Quantum Max Cut on a graph with 6 vertices and 9 edges

On 6 qubits, hᵢⱼ = (1 − SWAPᵢⱼ)/2 projects on a singlet. Bound the top eigenvalue λ of Σ hᵢⱼ over the 9 edges 1–2, 1–5, 2–3, 2–6, 3–4, 3–5, 4–5, 4–6, 5–6.

Bounds are rounded outwards (lower ones down, upper ones up). Percentages come from the printed bounds, and the share of λ that the matching achieves is rounded down.

Any state's score bounds λ from below. A maximum cut, {1,3,6} | {2,4,5}, misses 4–5, and scores 8/2 as a product state. Singlets on the matching 1–5, 2–6, 3–4 leave 1/4 on the other edges, and score 3 + 6/4 = 4.5.

From above, a star of d edges has Σh ≤ (d+1)/2, so the positive parts of 2⟨h⟩ − 1 form a fractional matching. Its dual, yᵢ + yⱼ ≥ 1 with y = 1 on {2,4,5} (0 elsewhere), gives λ ≤ (9 + 3)/2 = 6.

Squares of Hermitian operators are nonnegative, and expand by h² = h and {hᵢⱼ, hᵢₖ} = (hᵢⱼ + hᵢₖ − hⱼₖ)/2. Images are under (3 6).
  (5 − 3h₁₂ − 4h₁₅)² = 25 − 15h₁₂ − 18h₁₅ − 6h₂₅, weight 37
  (2 − (h₁₂ + h₂₃ + h₂₆))² = 4 − 2(h₁₂ + h₂₃ + h₂₆) − 0.5(h₁₃ + h₁₆ + h₃₆), weight 179
  (10 − 5h₂₃ − 6h₃₄ − 4h₃₅)² = 100 − 50h₂₃ − 57h₃₄ − 42h₃₅ − 15h₂₄ − 10h₂₅ − 12h₄₅, weight 11, 2 images
  (7 − 4h₁₅ − 3(h₃₅ + h₅₆) − 2h₄₅)² = 49 − 24h₁₅ − 19.5(h₃₅ + h₅₆) − 14h₄₅ − 6(h₁₃ + h₁₆) − 4h₁₄ − 3(h₃₄ + h₄₆) − 4.5h₃₆, weight 10
  (3 − 2(h₃₄ + h₃₅ + h₄₅))² = 9 − 6(h₃₄ + h₃₅ + h₄₅), weight 42, 2 images
The weighted sum is ≥ 0, with constant 37×25 + 179×4 + 2×11×100 + 10×49 + 2×42×9 = 5087. Dropping non-edges, each coefficient of −h should reach 909:
  1–2: 37×15 + 179×2 = 913
  1–5: 37×18 + 10×24 = 906, short by 3
  2–3, 2–6: 179×2 + 11×50 = 908, short by 1 each
  3–4, 4–6: 11×57 + 10×3 + 42×6 = 909
  3–5, 5–6: 11×42 + 10×19.5 + 42×6 = 909
  4–5: 2×11×12 + 10×14 + 2×42×6 = 908, short by 1
Since h ≤ 1, λ ≤ (5087 + 6)/909 < 5.6029.

Diagonalization certifies 5.44755 ≤ λ ≤ 5.44756. Measured from the lower end, the stars are 10% off and these squares 2.9%. At level k of a hierarchy, a semidefinite program finds the best sum of squares of degree-k polynomials in Paulis or swaps:
  Pauli level 1 (11 moments): λ ≤ 7.5001, 38% off
  swap level 1 (38 moments): λ ≤ 5.44756, <0.001% off
  Pauli level 2 (38 moments): λ ≤ 5.44756, <0.001% off
  swap level 2 (47 moments, 0.1 s): λ ≤ 5.44756, <0.001% off

Total spin 3 scores 0. For each lower total spin S, the top eigenvalue, and its bound from swap level 1 with ⟨hS²⟩ = S(S+1)⟨h⟩ imposed:
  S = 2, irrep [5,1], dimension 6 − 1 = 5: x/2 ≈ 2.838, where x³ − 12x² + 44x − 46 = 0; bound 2.838
  S = 1, irrep [4,2], dimension 15 − 6 = 9: 4.658; bound 4.659
  S = 0, irrep [3,3], dimension 20 − 15 = 5: x/2 ≈ 5.448, where x³ − 24x² + 185x − 460 = 0; bound 5.448
Only S = 0 has a bound reaching λ.

By the printed squares alone, the matching achieves 4.5/5.6029 ≥ 80.3% of λ.